Six quantum particles joined as a tree with three leaves: bounds from springs

Six distinguishable particles of mass 1, except that number 6 has mass 10, move in the three-dimensional continuum at zero total momentum. They are bonded along 15, 16, 24, 34, 45, and H = Σpᵢ²/2mᵢ + Σ_bonds v(r), with ħ = 1. Bound the ground-state energy E for v = −1/√r and v = r⁴.

Bounds are rounded outwards (lower ones down, upper ones up), and the constants in their formulas in the safe direction. Percentages come from the printed numbers.

If the kinetic energy is at least Σap², with each p conjugate to its bond, then E is at least the sum of the lowest levels e(a) of ap² + v. The naive split divides each particle's 1/2m equally among its bonds. Any springs kr²/2 on the bonds give a split that wastes nothing: if their ground state has ⟨r²⟩ = (3/2)D on a bond, then a = kD²/2 and p = Σₗ⟨rₗ·r⟩pₗ/⟨r²⟩ (optimized Hall–Post). In the tables D, a and e are rounded down in turn, and sums count each bond of a row. For k = 1 the normal modes' z = ω² solve (z − 1)(10z⁴ − 81z³ + 197z² − 143z + 15) = 0, and are 0.125, 1, 1.04, 2.73, 4.20, so Σω = ΣD ≈ 6.08.
bonds | naive a | D | a
15 | 1/4 + 1/4 = 1/2 | 1.25315 | 0.78519
16 | 1/4 + 1/20 = 3/10 | 0.92506 | 0.42786
24, 34 | 1/2 + 1/6 = 2/3 | 1.32776 | 0.88147
45 | 1/6 + 1/4 = 5/12 | 1.24356 | 0.77322

For v = −1/√r, scaling gives e(a) ≥ −0.438042/a^(1/3). The best springs obey k ∝ 1/D^(5/4), solved by iteration (0.05 s) and rounded.
bond | naive e | e at k = 1 | tuned k | D | a | e
15 | −0.5519 | −0.47482 | 0.47 | 1.7672 | 0.7339 | −0.48563
16 | −0.6544 | −0.58132 | 1 | 0.9693 | 0.4697 | −0.56352
24 (×2) | −0.5015 | −0.45686 | 0.36 | 2.2030 | 0.8735 | −0.45825
45 | −0.5865 | −0.47726 | 0.44 | 1.8738 | 0.7724 | −0.47743
Summing over bonds gives E ≥ −2.7958 (naive), −2.44712 (k = 1) and −2.44308 (tuned k). Parabolas α + 0.0451 kr²/2 that touch v lie above it, so envelope theory gives Σα + (3/2)Σω ≤ −3.3521 + 6.3160 × √0.0451, and E ≤ −2.0107. A Gaussian with variances sD has ⟨H⟩ ≤ 1.5790/s − 3.7596/s^(1/4), so E ≤ −2.3719 at s = 2. Write it as exp(−ρ²/4s). Any function of this hyperradius ρ sees at most −0.42107∇² − 7.2411/√ρ in 15 dimensions, the operator that reproduces those terms, so E ≤ −2.3874. On a tree, a product of two-body ground states has no cross terms, so E ≤ 4 e(1) + e(11/20) ≤ −2.2868, as e(1) ≤ −0.438041. A sum of 50 Gaussians reaches −2.4296 (13 s).
Thus −2.44308 ≤ E ≤ −2.4296. Relative to the best upper bound, the three splits fall short by 15%, 0.72% and 0.55%, and the envelope misses by 17%. Tuning the springs closes 23% of the gap left at k = 1.

For v = r⁴, scaling gives e(a) ≥ 3.79967 a^(2/3). The best springs obey k ∝ D, solved by iteration (0.07 s) and rounded.
bond | naive e | e at k = 1 | tuned k | D | a | e
15 | 2.393 | 3.2339 | 0.97 | 1.28467 | 0.80043 | 3.2756
16 | 1.702 | 2.1574 | 0.78 | 1.03086 | 0.41444 | 2.1121
24 (×2) | 2.899 | 3.4931 | 1 | 1.32886 | 0.88293 | 3.4970
45 | 2.119 | 3.2009 | 0.96 | 1.26872 | 0.77263 | 3.1993
Summing over bonds gives E ≥ 12.012 (naive), 15.5784 (k = 1) and 15.5810 (tuned k). Parabolas α + 3.98 kr²/2 that touch v lie below it, so envelope theory gives Σα + (3/2)Σω ≥ −4.427 + 8.888 × √3.98, and E ≥ 13.304. A Gaussian with variances sD has ⟨H⟩ ≤ 2.2223/s + 117.82 s², so E ≤ 15.778 at s = 0.211. Functions of its hyperradius see at most −0.59262∇² + 0.46204 ρ⁴ in 15 dimensions, so E ≤ 15.717. On a tree, a product of two-body ground states has no cross terms, so E ≤ 4 e(1) + e(11/20) ≤ 17.750, as e(1) ≤ 3.79968. A sum of 50 Gaussians reaches 15.605 (3.4 s).
Thus 15.5810 ≤ E ≤ 15.605. Relative to the best upper bound, the three splits fall short by 23%, 0.17% and 0.15%, and the envelope misses by 15%. Tuning the springs closes 10% of the gap left at k = 1.